A correlation in the repulsive lattice gas on the stacked kagome lattice with two types of bond

The infinite stacked kagome lattice has sites A, B and C in each cell (x,y,z). With a bare letter meaning cell 0, the bonds of type 1 are the translates of A–B, A–B(−1,0,0), A–C, A–C(0,−1,0), B–C and B–C(1,−1,0); those of type 2 are the translates of A–A(0,0,1), B–B(0,0,1) and C–C(0,0,1). Each site holds n = 0 or 1 particles. The Boltzmann weight has a factor (1/2)^(nᵢnⱼ) for each bond of type 1 and (1/3)^(nᵢnⱼ) for each bond of type 2. Bound ⟨nᵢnⱼ⟩ on sites B and C(1,−1,0), averaged over the lattice's symmetries, in any periodic Gibbs state.

Bounds are rounded outwards (lower ones down, upper ones up), and the gaps between them come from the printed numbers.

Averaging over lattice symmetries keeps a state Gibbs. In a Gibbs state any finite set of free sites has Boltzmann probabilities given its boundary (the Dobrushin–Lanford–Ruelle equations), but the boundary's distribution is unknown. So any quantity's average lies between its least and greatest conditional mean, and terms that average to zero by symmetry may be added to it first. The tables give these conditional means, with one boundary state for each distinct row of means, and in each ⟨X⟩ is the wanted average.

Let site 0 = A be free, with the boundary 1 = B, 2 = B(−1,0,0), 3 = C, 4 = C(0,−1,0), 5 = A(0,0,1), 6 = A(0,0,−1). Take X = (n₀n₁ + n₀n₂ + n₀n₃ + n₀n₄)/4, Y = (n₁ + n₂ + n₃ + n₄)/4 and V = (n₅ + n₆)/2. By symmetry ⟨Y⟩ = ⟨V⟩.
boundary | odds 0:1 | X | Y | V | X − (1/15)(Y − V)
000000 | 1:1 | 0 | 0 | 0 | 0
000001 | 3:1 | 0 | 0 | 1/2 | 0.033
000011 | 9:1 | 0 | 0 | 1 | 1/15
000100 | 2:1 | 1/12 | 1/4 | 0 | 1/15
000101 | 6:1 | 1/28 | 1/4 | 1/2 | 0.052
000111 | 18:1 | 1/76 | 1/4 | 1 | 0.063
001100 | 4:1 | 1/10 | 1/2 | 0 | 1/15
001101 | 12:1 | 1/26 | 1/2 | 1/2 | 0.038
001111 | 36:1 | 1/74 | 1/2 | 1 | 0.047
011100 | 8:1 | 1/12 | 3/4 | 0 | 0.033
011101 | 24:1 | 3/100 | 3/4 | 1/2 | 0.013
011111 | 72:1 | 3/292 | 3/4 | 1 | 0.027
111100 | 16:1 | 1/17 | 1 | 0 | −0.008
111101 | 48:1 | 1/49 | 1 | 1/2 | −0.013
111111 | 144:1 | 1/145 | 1 | 1 | 0.007
X is least at 000000, 000001 and 000011, so ⟨X⟩ ≥ 0. X − (1/15)(Y − V) is greatest at 000011, 000100 and 001100, so ⟨X⟩ ≤ 1/15.

Using every such identity gives a linear program for the boundary states' probabilities. Each row below adds one set of free sites, which replaces any that it contains. Gaps are relative to |⟨nᵢnⱼ⟩|, which is 0.0446 at the last row's midpoint.
region added | unknowns | ⟨nᵢnⱼ⟩ ≥ | ⟨nᵢnⱼ⟩ ≤ | gap | time
each single site | 21 | 0.019 | 0.067 | 108% | 0.02 s
B(−1,0,0), A | 176 | 0.036 | 0.057 | 47% | 0.07 s
A, A(0,0,1) | 344 | 0.038 | 0.052 | 31% | 0.3 s
C(0,−1,0), B(−1,0,0), A | 604 | 0.0408 | 0.0502 | 21% | 0.5 s
A, B, A(1,0,0) | 1,804 | 0.0408 | 0.0484 | 17% | 7 s

In row 2, the range is [9×10⁻⁵, 0.143] from one region and its own symmetries alone, [0.025, 0.100] with identities between single sites and [0.035, 0.057] with those between pairs. The largest shifts, in total variation, that each neighbour alone can cause in a site's distribution sum to as much as 4×1/6 + 2×1/4 ≈ 1.17, so Dobrushin's criterion does not apply. With the weight (1/2)^(nᵢnⱼ) changed to w^(nᵢnⱼ), row 2 gives [0.010, 0.023] at w = 1/5, [0.021, 0.037] at w = 1/3, [0.056, 0.078] at w = 2/3 and [0.074, 0.097] at w = 4/5.